Random pinning in a harmonic honeycomb lattice with second neighbours: the zero-point energy

Atoms of mass 1 on the infinite honeycomb lattice with second neighbours (short bonds to first and long bonds to second neighbours) have one displacement x each. A site has 3 short bonds and 6 long bonds. A bond costs ½K(x_i − x_j)², with K = 2 (short) and 1 (long), and each site has a tether 4x². Independently, with probability 1/4, each tether has its stiffness multiplied by 4.
Bound the quantum ground-state energy per atom, e, with ħ = 1.

Bounds and ranges, including those in percent, are rounded outwards (lower ends down, upper ends up). Gaps and other percentages come from the printed bounds.

Let ξ = 1 or 4 be the factor on a tether's stiffness, so that ξ_k = ⟨ξᵏ⟩ = 7/4, 19/4, 67/4, 259/4. With D the force-constant matrix in mass-weighted coordinates, e = ½ tr √D per atom. This is 2.221152 to 2.221153 if every ξ = 1, and 3.312523 to 3.312524 if every ξ = 4. It is jointly concave in the ξ's and, as a trace norm, jointly convex in their square roots. By Jensen's inequality, the uniform crystal with ξ = 7/4 gives e ≤ 2.5400, and that with ξ = 25/16 = ⟨√ξ⟩² gives e ≥ 2.4643. Raising one ξ lowers D^(−1/2), and with it the slope of e in any other, so e is also concave in the probability. Two pure domains thus give e ≥ 3/4 × 2.221152 + 1/4 × 3.312523 ≥ 2.4939.

At most μ₀ = 1 mode per atom can have ω > 0. The moments μ_k = tr Dᵏ per atom are sums over closed walks on the atoms. Staying has the weight (12 + 8ξ)/m, and stepping along a bond −K/m. Using one tether j times brings a factor ξ_j:
μ₁ = 12 + 8ξ₁ = 26
μ₂ = 162 + 192ξ₁ + 64ξ₂ = 802
μ₃ = 2292 + 3888ξ₁ + 2304ξ₂ + 512ξ₃ = 28616
μ₄ = 33306 + 73344ξ₁ + 59904ξ₂ + 2304ξ₁² + 24576ξ₃ + 4096ξ₄ = 1130122

Now 2e sums ω over the modes, and μ_k sums ω²ᵏ. By Hölder's inequality, e ≤ ½√(μ₀μ₁) ≤ 2.5496 and e ≥ ½√(μ₁³/μ₂) ≥ 2.3406. Polynomials that are nonnegative for ω ≥ 0 and have no odd power beyond ω, summed over the modes, do better:
(ω − 4)²(ω − 7)²(ω² + 22ω + 149) = ω⁶ − 158ω⁴ + 13605ω² − 74536ω + 116816 ≥ 0, so 149072e ≤ 116816μ₀ + 13605μ₁ − 158μ₂ + μ₃, or e ≤ 2.4985.
ω(ω − 5)²(ω − 7)²(179ω³ + 4296ω² + 37081ω + 120960) = 179ω⁸ − 27717ω⁶ + 1642929ω⁴ − 56182175ω² + 148176000ω ≥ 0, so 296352000e ≥ 56182175μ₁ − 1642929μ₂ + 27717μ₃ − 179μ₄, or e ≥ 2.4766.

Such polynomials with n double roots need the moments up to μ_2n, and the best roots are Gauss nodes. The moments are exact, from an expansion in the fluctuations of ξ with the listed number of terms.
n | μ_2n/μ_(2n−1) | terms | e ≥ | e ≤ | gap/upper bound | seconds from n − 1 to n
2 | 39.5 | 50 | 2.4867 | 2.4967 | 0.40% | 0.002
3 | 43.4 | 215 | 2.49379 | 2.49495 | 0.046% | 0.003
4 | 44.6 | 878 | 2.494715 | 2.494860 | 0.0058% | 0.006
5 | 45.0 | 3446 | 2.494835 | 2.494848 | 0.00052% | 0.02
6 | 45.2 | 13286 | 2.494844 | 2.494847 | 0.00012% | 0.06
In all, 2.494844 ≤ e ≤ 2.494847.

The random mixture lies 0.034% to 0.035% above two pure domains. At other probabilities, with n = 9:
probability | μ₁ | μ₂ | e ≥ | e ≤ | excess over domains
0.1 | 22.4 | 571.6 | 2.330707 | 2.330708 | 0.017% to 0.018%
0.5 | 32 | 1186 | 2.767934 | 2.767935 | 0.039% to 0.040%
0.75 | 38 | 1570 | 3.040477 | 3.040478 | 0.026% to 0.027%
0.9 | 41.6 | 1800.4 | 3.203761 | 3.203762 | 0.011% to 0.012%